Certified bond orders and spin densities of a seven-site cluster with 12 bonds in the Hubbard model

The seven sites have one orbital each, and the 12 bonds are 1–2–3–4, 5–6, 1–3, 1–4, 1–5, 2–4, 3–5, 3–6, 3–7 and 5–7. The Hamiltonian is H = −t Σ hᵢⱼ + U Σ nᵢ↑nᵢ↓, where hᵢⱼ = Σσ (c†ᵢσ cⱼσ + h.c.) hops along a bond. Here t = 1 and U = 3, so energies are in units of t.

Consider the lowest state of this finite lattice model with nine electrons and total spin S = Sᶻ = 1/2, or the equal mixture if there are several. We bound its expectation values of 12 local operators X, such as h₁₅, Sᶻ₂, n₃↑n₃↓ and S₁·S₅. A bond's order is ⟨hᵢⱼ⟩/2.

Bounds are rounded outwards (lower ones down, upper ones up). Ratios and percentages come from the printed numbers.

The one-electron levels are −3.759, −1.371, 0, 0.466, 1, 1.664 and 2, so nine free electrons leave an open shell, with one in the orbital at 1. Site by site, the frontier orbital is (0, 0.71, 0, −0.71, 0, 0, 0) at 1. A Lanczos vector of spin 1/2 over 735 determinants shows that the lowest doublet has ⟨H⟩ ≤ −0.5561, against −0.0697 for the best determinant found, a correlation energy of 0.4864. So that doublet's ⟨X⟩ lies between the least and greatest values over all moments that obey its ceiling on ⟨H⟩, make ⟨A†B⟩ a positive semidefinite matrix, and have ⟨A†Z⟩ = 0 for Z = Σnᵢ − 9 and the total Sᶻ − 1/2 and S⁺. They are also invariant under the four permutations of the sites that preserve H. A and B run over 1, cᵢσ, nᵢ, nᵢ↑nᵢ↓, cᵢ↑cᵢ↓ and the spins Sᵢ and the families below, together with adjoints, spin-rotated images and i ↔ j.

level | added | moments | ⟨H⟩ ≥ | room under the ceiling | room/correlation energy | seconds for all X
1 | nᵢ↓cᵢ↑ on the 7 sites | 233 | −1.0206 | 0.4645 | 95% | 1.3
2 | Sᶻᵢcⱼ↑ + S⁻ᵢcⱼ↓ on the 12 bonds | 665 | −0.6715 | 0.1154 | 24% | 10
3 | Sᶻᵢcₖ↑ + S⁻ᵢcₖ↓ on the 9 pairs i, k two bonds apart; c†c and cc on all 21 pairs (the D, Q and G conditions) | 1485 | −0.5920 | 0.0359 | 7.4% | 120
4 | stationarity conditions, ⟨[H, A†B]⟩ = 0, true of any eigenstate, for A and B of the form cᵢ↑ or nᵢ↓cᵢ↑ | 1505 | −0.5893 | 0.0332 | 6.8% | 100

Each end of each interval on ⟨X⟩ has its own verified certificate.

X | free electrons | level 1 | level 2 | level 3 | level 4 | symmetry-averaged trial state
h₁₂ | 0.494 | [0.10, 1.07] | [0.38, 0.81] | [0.497, 0.720] | [0.572, 0.646] | 0.609
h₁₃ | −0.049 | [−0.81, 0.99] | [−0.53, 0.41] | [−0.397, 0.075] | [−0.251, −0.057] | −0.184
h₁₅ | 1.437 | [0.06, 1.63] | [0.72, 1.48] | [0.991, 1.373] | [1.085, 1.276] | 1.218
h₂₃ | 0.899 | [0.04, 1.10] | [0.43, 0.92] | [0.579, 0.844] | [0.655, 0.766] | 0.726
h₂₄ | 0.477 | [−0.38, 1.40] | [0.16, 0.74] | [0.315, 0.564] | [0.370, 0.511] | 0.437
h₁₅ − h₁₃ | 1.486 | [−0.64, 2.08] | [0.43, 1.83] | [0.995, 1.673] | [1.155, 1.512] | 1.402
Sᶻ₂ | 0.250 | [−0.16, 0.34] | [0.05, 0.32] | [0.226, 0.291] | [0.233, 0.283] | 0.277
Sᶻ₅ | 0.000 | [−0.24, 0.39] | [−0.21, 0.22] | [−0.092, 0.028] | [−0.072, 0.000] | −0.050
n₃↑n₃↓ | 0.171 | [0.02, 0.56] | [0.11, 0.39] | [0.158, 0.313] | [0.209, 0.257] | 0.234
n₆↑n₆↓ | 0.626 | [0.15, 0.75] | [0.33, 0.61] | [0.415, 0.555] | [0.453, 0.513] | 0.488
S₁·S₅ | −0.194 | [−0.68, 0.68] | [−0.45, −0.06] | [−0.362, −0.195] | [−0.322, −0.231] | −0.285
S₂·S₄ | 0.072 | [−0.69, 0.69] | [−0.13, 0.16] | [0.047, 0.138] | [0.054, 0.123] | 0.113

Level 2 proves that ⟨h₁₅⟩ > ⟨h₁₃⟩. Level 3 proves that the interaction lowers ⟨S₁·S₅⟩. Level 4 proves that the interaction raises ⟨n₃↑n₃↓⟩. At these digits no level proves that the spin density on site 5 is negative, as in the trial state. Subtracting level 4's intervals of h₁₅ and h₁₃ would give [1.142, 1.527], 1.08 times as wide as bounding the difference itself. Stationarity narrows the intervals by 23% for Sᶻ₂ up to 69% for n₃↑n₃↓.

A worse trial state raises the ceiling. At level 3 the interval for h₁₃ then grows like this:

ceiling raised by | room | interval | width/√room
0 | 0.0359 | [−0.397, 0.075] | 2.5
0.04 | 0.0759 | [−0.498, 0.189] | 2.5
0.1 | 0.1359 | [−0.605, 0.313] | 2.5
0.5 | 0.5359 | [−0.989, 0.816] | 2.5

From the first row to the third, the width goes as the room to the power 0.50, near the ½ expected if the least energy at fixed ⟨X⟩ is quadratic in ⟨X⟩.